Heat-bath dynamics of sequences of 3 letters with forbidden neighbours

Each site of an infinite chain holds one of a, b, c. There may be no string cb or cc. A configuration's weight has a factor 3 for each a and 2 for each c. At rate 1 each site is redrawn given all the others. Bound the generator's gap Δ in equilibrium.

All bounds are rounded outwards (lower ones down, upper ones up). The percentage width comes from the printed bounds, as does the percentage after “at least”, which is rounded down.

Minus the generator is H = Σhᵢ, with projectors hᵢ = 1 − (conditional average over site i). In each context, with a dot for that site, the odds of a:b:c are
3:1:2 in a·a b·a
3:1:0 in a·b a·c b·b b·c
Elsewhere its value is forced.
The moves connect all fillings of 2 or more sites, so only constants are invariant.

Path coupling gives Δ ≥ κ if a one-site difference between two copies always heals faster, by κ, than it spreads. The same update rule extends to forbidden configurations, so the copies may pass through those. The difference heals at rate 1, and spreads at the total variation by which it shifts a neighbour's law. When the site beyond is a, b, c, that is:
difference | left | right | worst total
a/b | 1/3, 1/3, 0 | 0, 0, 0 | 1/3
a/c | 1/3, 1/3, 0 | 1/2, 1/4, 1/4 | 5/6
b/c | 0, 0, 0 | 1/2, 1/4, 1/4 | 1/2
So κ = 1 − 5/6 = 1/6.

On 2 free sites (in parentheses) between fixed ones, the nonzero blocks of H are
a(aa,ab,ac,ba,bb,bc,ca)a (and 1 more with this spectrum): [[12,−2,−4,−2,0,0,−4], [−6,13,−4,0,−3,0,0], [−6,−2,11,0,0,−3,0], [−6,0,0,16,−2,−4,−4], [0,−9,0,−6,19,−4,0], [0,0,−9,−6,−2,17,0], [−6,0,0,−2,0,0,8]]/12, characteristic polynomial x(x − 1)²(x − 2)²(6x² − 12x + 5), eigenvalues 0, (6 − √6)/6, 1 (×2), (6 + √6)/6, 2 (×2)
a(aa,ab,ba,bb,ca)b (and 3 more with this spectrum): [[9,−3,−2,0,−4], [−9,12,0,−3,0], [−6,0,13,−3,−4], [0,−9,−9,18,0], [−6,0,−2,0,8]]/12, characteristic polynomial x(x − 1)(x − 2)(12x² − 24x + 11), eigenvalues 0, (6 − √3)/6, 1, (6 + √3)/6, 2
c(aa,ab,ac)a: [[3,−1,−2], [−3,5,−2], [−3,−1,4]]/6, eigenvalues 0, 1 (×2)
c(aa,ab)b (and 1 more with this spectrum): [[1,−1], [−3,3]]/4, eigenvalues 0, 1

A short certificate, checked exactly, is M = {h₁,h₂} + ΣᵢΣ_P aᵢ(P) Pᵢ ≥ 0, where h = ΣP, with one projector P for each context:
context | a₁, a₂ | 1 − Σa
a·a, b·a, b·b | 0.4, 0.42 | 0.18
a·b, a·c | 0.1, 0.72 | 0.18
b·c | 0.2, 0.62 | 0.18
The anticommutators have total weight 1 at distance 1, as in H², and farther terms commute and have products ≥ 0. So the translates of M add up to at most H² − 0.18H, and Δ ≥ 0.18.

The transfer matrix on a, b, c is [[3,1,2], [3,1,2], [3,0,0]]. From x(x² − 4x − 6) = 0 its top eigenvalue is 2 + √10, with left vector (1, 0.2403, 0.4805) and right (1, 1, 0.5811). Unrounded, these give P(aa) = 0.382, P(ab) = 0.127, P(ac) = 0.148, P(ba) = 0.092, P(bb) = 0.031, P(bc) = 0.036, P(ca) = 0.184.

Upper bounds. A test function Σₓe^(ikx)uₓ gives Δ ≤ f/S, its Dirichlet form over its variance, per site. Below, [w] is 1 where the string w occurs and 0 elsewhere. For u = [a] − [c] at k = π, f sums probability × rate × |change|² over one direction of each move that contributes: (b→a)a 0.091886 × 1/2 × 1; (b→a)b 0.030629 × 3/4 × 1; (b→a)c 0.035599 × 3/4 × 1; (c→a) 0.18377 × 1/2 × 4; (c→b) 0.18377 × 1/6 × 1. S is the Fourier sum of the covariances at all distances, and both come from unrounded values. The best few distinct bounds from each length of string, with k the best multiple of π/2 or π/3 for each u:
u | mean | covariance at distance 0, 1, … | k | S | f | Δ ≤
[a] | 0.658 | 0.225, −0.0507, 0.0114 | π | 0.35576 | 0.18750 | 0.528
[c] | 0.184 | 0.150, −0.0338, 0.00760 | π | 0.2372 | 0.1225 | 0.517
[a] − [b] | 0.500 | 0.566, −0.0563, 0.0127 | π | 0.712 | 0.505 | 0.710
[a] − [c] | 0.474 | 0.617, −0.174, 0.0393 | π | 1.067 | 0.4938 | 0.463
[ac] | 0.148 | 0.126, −0.0220, 0.0114 | π | 0.1996 | 0.1255 | 0.629
[ca] | 0.184 | 0.150, −0.0338, 0.00760 | π | 0.2372 | 0.1225 | 0.517
[aca] | 0.148 | 0.126, −0.0220, 0.0114 | π | 0.1996 | 0.1255 | 0.629
[caa] | 0.107 | 0.0954, −0.0114, −0.0114 | π | 0.0888 | 0.0894 | 1.01
Optimizing u on 2, 3, 4, 5, 6 sites (4, 10, 24, 58, 140 parameters, 0.09 s) gives Δ ≤ 0.4607, 0.452377, 0.452334, 0.452333, 0.452333 at k = π.

Lower bounds. Let εₘ be the least nonzero level of m consecutive terms with the worst fixed boundary. Terms more than 1 apart commute, so their products are ≥ 0, and ‖h‖ ≤ 1. Squaring the block and adding its translates, as Knabe did, then gives Δ ≥ (mεₘ − 1)/(m − 1). Gosset and Mozgunov's weights j(m + 1 − j) on the terms give (28/27)(ε₆ − 3/28) at m = 6. More flexibly, a semidefinite program makes Σᵢⱼhᵢhⱼ/(m − |i − j|) − γΣhᵢ/m + Y⊗1 − 1⊗Y ≥ 0 on the block, where Y acts on the excited states of m − 1 terms, within each class of strings that they connect. Over all translates Y cancels and only distant products are missing, so H² ≥ γH and Δ ≥ γ.
m | largest matrix | εₘ ≥ | that boundary | Knabe | Gosset–Mozgunov | unknowns in Y | γ | seconds
2 | 7 | 0.5917 | a…a | 0.1834 | 0.1834 | 10 | 0.337 | 0.03
3 | 17 | 0.5327 | a…a | 0.299 | 0.323 | 87 | 0.4471 | 0.05
4 | 41 | 0.5054 | a…a | 0.340 | 0.363 | 577 | 0.452321 | 0.2
5 | 99 | 0.4901 | a…a | 0.362 | 0.379 | – | not run | 0.01
6 | 239 | 0.4805 | a…a | 0.3766 | 0.387 | – | not run | 0.09

What mattered at m = 4. Each version of that inequality is limited by a worst block state (uncertified), whose products at distance 0, 1, … add up to about the best γ, in units of its energy. With Y = 0 it has 15, 35, 35, 15% of its energy on successive terms (averaged over degenerate states), whereas Y forces equal shares.
version | % of its energy in the leading contexts | products by distance | γ
Y = 0 | a·a: 68, b·a: 26, a·c: 3, a·b: 2, the rest: 1 | 1.000, −0.671, 0.021, ≈0 | 0.349
no products beyond distance 1 | a·a: 70, b·a: 24, a·b: 2, a·c: 2, the rest: 2 | 1.000, −0.610 | 0.389
full | a·a: 72, b·a: 21, a·c: 3, a·b: 2, the rest: 2 | 1.000, −0.569, 0.022, 0.0001 | 0.452321

So 0.452321 ≤ Δ ≤ 0.452333, a width of 0.0027% of the upper bound. The level ε₆ exceeds Δ by at least 6.2%.